Lowest level of a polyomino of 17 squares with free, hard and attractive walls

· · · A · ·
B · · C D ·
E F G H I J
K L M N · O
· P Q · · ·

In the union of these 17 unit squares, a particle has the energy ∫|∇ψ|² + ∮αψ², so that ∂ψ/∂n + αψ = 0 on the boundary. Here α = −2 along the bottom of PQ; α = ∞ (hard, ψ = 0) along the bottom of O; and α = 0 (free, or Neumann) on every other wall. Bound the lowest eigenvalue λ, in the continuum, and decide its sign. Where is the coarse lower bound's slack?

Bounds are rounded outwards (lower ones down, upper ones up). Gaps come from the printed numbers.

Along a straight run of squares, the energy per unit probability is at least the lowest level of an interval with the same length and end coefficients.

direction | runs | length | α at the ends | level ≥
along x | A, B, O | 1 | 0, 0 | 0
along x | CD, PQ | 2 | 0, 0 | 0
along x | EFGHIJ | 6 | 0, 0 | 0
along x | KLMN | 4 | 0, 0 | 0
along y | ACHN | 4 | 0, 0 | 0
along y | BEK | 3 | 0, 0 | 0
along y | DI | 2 | 0, 0 | 0
along y | FLP, GMQ | 3 | −2, 0 | −4.0001
along y | JO | 2 | 0, ∞ | 0.6168

No square's two runs are cheaper than F's, so slicing gives λ ≥ −4.0001.

From above, try a piecewise bilinear ψ with these corner values:

 ·  ·  ·  0  0  ·  ·
 0  0  ·  0  0  0  ·
 0  0  0  0  0  0  0
 0  0  0  0  0  0  0
 0  1  2  1  0  0  0
 · 16 16 16  ·  ·  ·

Summed over A to Q, ∫|∇ψ|² = (0 + 0 + 0 + 0 + 0 + 0 + 0 + 0 + 0 + 0 + 4 + 16 + 16 + 4 + 0 + 1264 + 1264)/6 = 428 and ∫ψ² = (0 + 0 + 0 + 0 + 0 + 0 + 0 + 0 + 0 + 0 + 4 + 28 + 28 + 4 + 0 + 3388 + 3388)/36 = 190. The integral of ψ² is 512 where α = −2. So λ ≤ −298/95 ≤ −3.136.

Hersch's method gives each shared edge its own number p, and adds p∫ψ² over that edge to the energy on one side and −p∫ψ² on the other, which changes nothing in total. Each square then separates into intervals with these Robin coefficients at their ends (α at walls), and λ is at least the lowest square's level. The table gives each interval's two coefficients and its ground state, with rounded constants and coordinates measured within the square, and adds up the exact levels, each rounded down.

square | x ends: ground state | y ends: ground state | level ≥
A | (0, 0): 1 | (−1.92, 0): cosh(1.99(1−y)) | −3.9710
B | (0, 0): 1 | (−1.92, 0): cosh(1.99(1−y)) | −3.9710
C | (0, 0.68): cos(0.742x) | (−2.12, 1.92): cosh(2.12(1−y) + 1.5) | 0.5504 − 4.5074 = −3.9570
D | (−0.68, 0): cosh(0.930(1−x)) | (−1.66, 0): cosh(1.76(1−y)) | −0.8658 − 3.1013 = −3.9671
E | (0, −0.55): cosh(0.817x) | (−1.82, 1.92): sinh(1.82(1−y) + 1.8) | −0.6673 − 3.3029 = −3.9702
F | (0.55, 0): cos(0.680(1−x)) | (−2.04, 0): cosh(2.10(1−y)) | 0.4624 − 4.4179 = −3.9555
G | (0, 0.52): cos(0.664x) | (−2.04, 0): cosh(2.10(1−y)) | 0.4411 − 4.4179 = −3.9768
H | (−0.52, 2.24): sin(0.591(1−x) + 0.26) | (−2.08, 2.12): sinh(2.08(1−y) + 2.3) | 0.3498 − 4.3238 = −3.9740
I | (−2.24, 2.22): cosh(2.24(1−x) + 2.7) | (0, 1.66): cos(1.02y) | −5.0187 + 1.0401 = −3.9786
J | (−2.22, 0): cosh(2.27(1−x)) | (2.07, 0): cos(1.09(1−y)) | −5.1443 + 1.1819 = −3.9624
K | (0, −2.2): cosh(2.25x) | (0, 1.82): cos(1.05y) | −5.0602 + 1.0988 = −3.9614
L | (2.2, −0.01): sin(1.10x + 0.46) | (−2.27, 2.04): cosh(2.27(1−y) + 1.5) | 1.2068 − 5.1648 = −3.9580
M | (0.01, 2.22): sin(1.11(1−x) + 0.47) | (−2.28, 2.04): cosh(2.28(1−y) + 1.4) | 1.2421 − 5.2106 = −3.9685
N | (−2.22, 0): cosh(2.27(1−x)) | (0, 2.08): cos(1.09y) | −5.1443 + 1.1850 = −3.9593
O | (0, 0): 1 | (∞, −2.07): sinh(1.99y) | −3.9791
P | (0, 0): 1 | (−2, 2.27): sinh(2.00(1−y) + 1.4) | −3.9810
Q | (0, 0): 1 | (−2, 2.28): sinh(2.00(1−y) + 1.4) | −3.9804

Hence λ ≥ −3.9810, set by P. Subdividing tightens this. Each row below uses the optimal p on its grid for the lower bound, and Rayleigh–Ritz with piecewise biquadratic functions for the upper one. The best trial state's kinetic energy is 4.11. Graded parts grow as 1:3:5:… from both ends.

parts per side | numbers p | functions | lower | upper | gap/kinetic energy | time
1 | 21 | 92 | −3.9804 | −3.9048 | 1.8% | 7 ms
2 equal | 110 | 320 | −3.9766 | −3.9650 | 0.28% | 10 ms
4 graded | 492 | 1184 | −3.9734 | −3.9705 | 0.071% | 40 ms
8 graded | 2072 | 4544 | −3.97230 | −3.97176 | 0.013% | 0.1 s
16 graded | 8496 | 17792 | −3.97200 | −3.97187 | 0.0032% | 0.8 s

The attraction pulls λ below zero, which the bilinear trial state is the first to prove.

With undivided squares, the best p makes all 17 levels equal, and their Lagrange multipliers act as probabilities. On the best trial state the 17 inequalities have a total slack of −3.97187 − (−3.9804) ≈ 0.0085. The shares, uncertified, are:

square | multiplier | trial probability | slack
P, Q (each) | 49.2% | 49.2% | 16.5%
L | 0.7% | 0.7% | 16.7%
M | 0.7% | 0.7% | 17.0%
K | 0.1% | 0.1% | 16.8%
N | 0.1% | 0.1% | 16.3%
the other eleven together | <0.1% | <0.1% | 0.2%